O(3) quantum rotors on the kagome lattice

Each site of the infinite kagome lattice (corner-sharing triangles) has a unit vector n with 3 components, whose squared angular momentum L² has levels l(l + 1). A site has 4 neighbours.
H = ½ Σ L_i² − 2 Σ_⟨ij⟩ n_i·n_j.
Bound the ground-state energy per site, e.

Bounds are rounded outwards (lower ones down, upper ones up). Gaps come from the printed bounds.

Write the coupling as −4n·γn, where the matrix γ has 1/4 on bonds. Then −1 ≤ γ ≤ 1, and dropping L² gives e ≥ −4. Next give each bond the share |γ_ij| of its ends' kinetic energy. Its ground state is rotation invariant, and there it is |γ_ij| times the pendulum L² − 8 cos θ, with cos θ = n_i·n_j, which is tridiagonal on the zonal harmonics C_l, since cos θ C_l = ((l + 1)C_(l+1) + l C_(l−1))/(2l + 1). Its off-diagonal entries are negative, so putting any positive numbers in place of the C_l bounds it by the least ratio of a row's value to its C_l. Successive ratios C_l/C_(l−1) = 0.565, 0.338, 0.219, 0.178, 1, 1, … give at least −4.524. The shares add up to ½ per site, so e ≥ −2.262.

Completing a square gives L_i² ≥ div F_i − F_i² for any tangent field F_i. For a matrix B = b(γ), let F_i be the part of (Bn)_i tangent to the sphere, and s = n_i·(Bn)_i. Then L_i² ≥ 2(B_ii − s) + s² − (Bn)_i², and s² − 2s ≥ −1. What is left of H is a quadratic form in unit vectors, which its extreme eigenvalue bounds, so
e ≥ tr b − 1/2 − ½ max(b² + 8γ),
with the trace taken per site and the maximum over −1 ≤ γ ≤ 1. Closed walks give tr γ² = 4/4² = 1/4, tr γ³ = 4/4³ = 1/16, tr γ⁴ = 28/4⁴, tr γ⁵ = 60/4⁵ and tr γ⁶ = 264/4⁶, while tr γ = 0.
b = 2.31 − 1.73γ has tr b = 2.31 and b² + 8γ = 5.3361 + 0.0074γ + 2.9929γ² ≤ 8.337, so e ≥ −2.359.
b = 2.8 − 1.7γ − 0.85γ² has tr b = 2.5875 and b² + 8γ = 7.84 − 1.52γ − 1.87γ² + 2.89γ³ + 0.7225γ⁴ ≤ 8.063, so e ≥ −1.944.
b = 2.83 − 1.48γ − 0.73γ² − 0.42γ³ has tr b = 2.62125 and b² + 8γ = 8.0089 − 0.3768γ − 1.9414γ² − 0.2164γ³ + 1.7761γ⁴ + 0.6132γ⁵ + 0.1764γ⁶ ≤ 8.04, so e ≥ −1.899.
The spherical model's b = √(8 − 8γ) has tr b ≥ 2.6967 by Gauss quadrature, so e ≥ −1.804, which is the spin-wave energy less 1/2.

From above, independent rotors with |ψ|² = exp(κ cos θ) have ⟨cos θ⟩ = m(κ) = coth κ − 1/κ and energy ¼κm − 4m². At κ = 5.1, m = 0.8040 and e ≤ −1.560. The bound from a Jastrow state, |ψ|² = exp(−0.49 × potential energy), is only −0.562.

The table collects the lower bounds, by the degree of b. Gaps to −1.560 are relative to the best trial state's |e|, 1.560.
method | e ≥ | gap | seconds
single bonds | −2.262 | 45% | –
degree 1 | −2.359 | 51% | 0.005
degree 2 | −1.944 | 25% | 0.01
degree 3 | −1.899 | 22% | 0.007
degree 5 | −1.830 | 17% | 0.01
degree 8 | −1.810 | 16% | 0.07
square root | −1.804 | 16% | 0.09
So −1.804 ≤ e ≤ −1.560. Second-order perturbation theory gives −(2 × 4)/6 ≈ −1.333, above a trial state. Spin waves give −4 + 2.697 ≈ −1.30, above a trial state.

With the coupling scaled, and the better lower bound's gap relative to the size of the upper bound:
factor | e ≥ (bonds) | e ≥ (square root) | e ≤ | state | gap
1/8 | −0.0790 | −0.0349 | −0.0196 | Jastrow | 78%
1/4 | −0.279 | −0.152 | −0.069 | Jastrow | 120%
1/2 | −0.855 | −0.594 | −0.401 | product | 48%
2 | −5.44 | −4.69 | −4.38 | product | 7.1%
4 | −12.26 | −11.11 | −10.72 | product | 3.6%
16 | −56.28 | −53.72 | −53.06 | product | 1.2%